Grand potential of free fermions on a three-dimensional net with coordination 3 and 4 at T = 1/2

The infinite net has sites A, B, C and D in each cell (r₁,r₂,r₃). The bonds are A–B, A–B(1,0,0), A–D(0,0,−1), B–C, B–C(0,−1,0), C–D, C–D(−1,0,0) and their translates, where a bare letter means cell 0. Spinless fermions hop with the one-particle matrix h, whose elements are −1 on every bond, with site energies 1 on A, D and −1 on B, C measured from the chemical potential. With Boltzmann's constant 1, bound W = −T ln 2 − Ω, where Ω is the grand potential per site.

Bounds are rounded outwards (lower ones down, upper ones up), and the gaps between them come from the printed numbers.

Over h's eigenvalues ε, Ω = ⟨ε⟩/2 − T⟨ln 2cosh(ε/2T)⟩. So W is the mean of g(x) = (1/2) ln cosh(√x) over the spectrum of x = h². As a sum of T ln(1 + x/ν²) over Matsubara frequencies ν, g has derivatives of alternating sign. The largest absolute row sum of h is 5, so x ≤ 25.

Summing the squares in a row of hᵏ gives the diagonal of h²ᵏ.
At A and D, h²: 4×1² = 4; h⁴: 4² + 2² + 8×1² = 28; h⁶: 8² + 2×7² + 6² + 4×2² + 22×1² = 236; h⁸: 28² + 16² + 4×12² + 4×11² + 2×4² + 18×2² + 22×1² = 2226.
At B and C, h²: 5×1² = 5; h⁴: 5² + 2×2² + 10×1² = 43; h⁶: 2×10² + 9² + 2×7² + 2×3² + 5×2² + 22×1² = 439; h⁸: 43² + 2×24² + 2×16² + 2×13² + 4×12² + 2×11² + 6×4² + 4×3² + 16×2² + 20×1² = 4885.

For k = 0, 1, …, the moments mₖ = ⟨xᵏ⟩ begin 1, 9/2, 71/2, 675/2, 7111/2, 80309/2, 955187/2, 11828329/2. The means of (25 − x)xᵏ begin 41/2, 77, 550, 4882, 48733, 526269.

A Gauss, Radau or Lobatto rule replaces the spectrum by a few weighted nodes with the same moments up to order K, fixing none, one or both ends of x's range as nodes. The others are the roots of a polynomial that is orthogonal under the weight which vanishes at those ends. The rule integrates a Hermite interpolant of g, whose remainder has one sign, so rules with a node at 0 give lower bounds and the others upper bounds.
K = 1: Lobatto gives (41/50) g(0) + (9/50) g(25), so W ≥ 0.387.
   Gauss gives g(9/2), so W ≤ 0.722.
K = 2: Radau gives (61/142) g(0) + (81/142) g(71/9), so W ≥ 0.604.
   Radau gives 0.9650 g(154/41) + (61/1742) g(25) ≈ 0.611 + 0.075, so W ≤ 0.686.
K = 3: Lobatto gives (243/625) g(0) + 0.6037 g(50/7) + (47/6250) g(25) ≈ 0 + 0.599 + 0.016, so W ≥ 0.615.
   Gauss, from the roots of 61x² − 711x + 1034, gives 0.6610 g(1.703) + 0.3390 g(9.953) ≈ 0.226 + 0.418, so W ≤ 0.644.
K = 4: Radau, from the roots of 11x² − 171x + 524, gives (145/524) g(0) + 0.5186 g(4.198) + 0.2047 g(11.35) ≈ 0 + 0.3558 + 0.2740, so W ≥ 0.629.
   Radau, from the roots of 5346x² − 57731x + 73414, gives 0.6180 g(1.472) + 0.3803 g(9.326) + 0.001728 g(25) ≈ 0.187 + 0.449 + 0.004, so W ≤ 0.640.
K = 5: Lobatto, from the roots of 73414x² − 1067341x + 2969226, gives 0.2568 g(0) + 0.50069 g(3.7482) + 0.242078 g(10.7904) + 0.0004477 g(25) ≈ 0 + 0.31631 + 0.31387 + 0.00096, so W ≥ 0.6311.
   Gauss, from the roots of 13630x³ − 270439x² + 1331779x − 992546, gives 0.4802 g(0.9035) + 0.40208 g(6.4586) + 0.11774 g(12.479) ≈ 0.09523 + 0.37281 + 0.16721, so W ≤ 0.6353.

Gaps are relative to the last row's midpoint, W ≈ 0.634, and some odd K are skipped.
K | W ≥ | W ≤ | gap/W
6 | 0.6331 | 0.6348 | 0.27%
7 | 0.63337 | 0.63404 | 0.11%
8 | 0.63369 | 0.63397 | 0.044%
10 | 0.633777 | 0.633827 | 0.0079%
12 | 0.6337908 | 0.6337998 | 0.0014%
14 | 0.6337935 | 0.6337953 | 0.00028%
These rules and 14 exact moments took 0.4 s. The high-temperature series begins 9/8 − 71/48 + 15/4 − 120887/10080 ≈ −8.597, with growing terms. At K = 8, knowing only x ≤ 50 gives W ≤ 0.63401, and having no ceiling W ≤ 0.63404, which multiply the gap by 1.1 and 1.3.

The derivatives of ½√x tanh(√x/2T) and of √x alternate too. At K = 14, the first gives the energy −0.874254 ≤ ⟨H − μN⟩ ≤ −0.874235 per site, hence for the entropy s = (⟨H − μN⟩ − Ω)/T, 0.212226 ≤ s ≤ 0.212268. The second gives −0.9327 ≤ Ω ≤ −0.9227 at T = 0.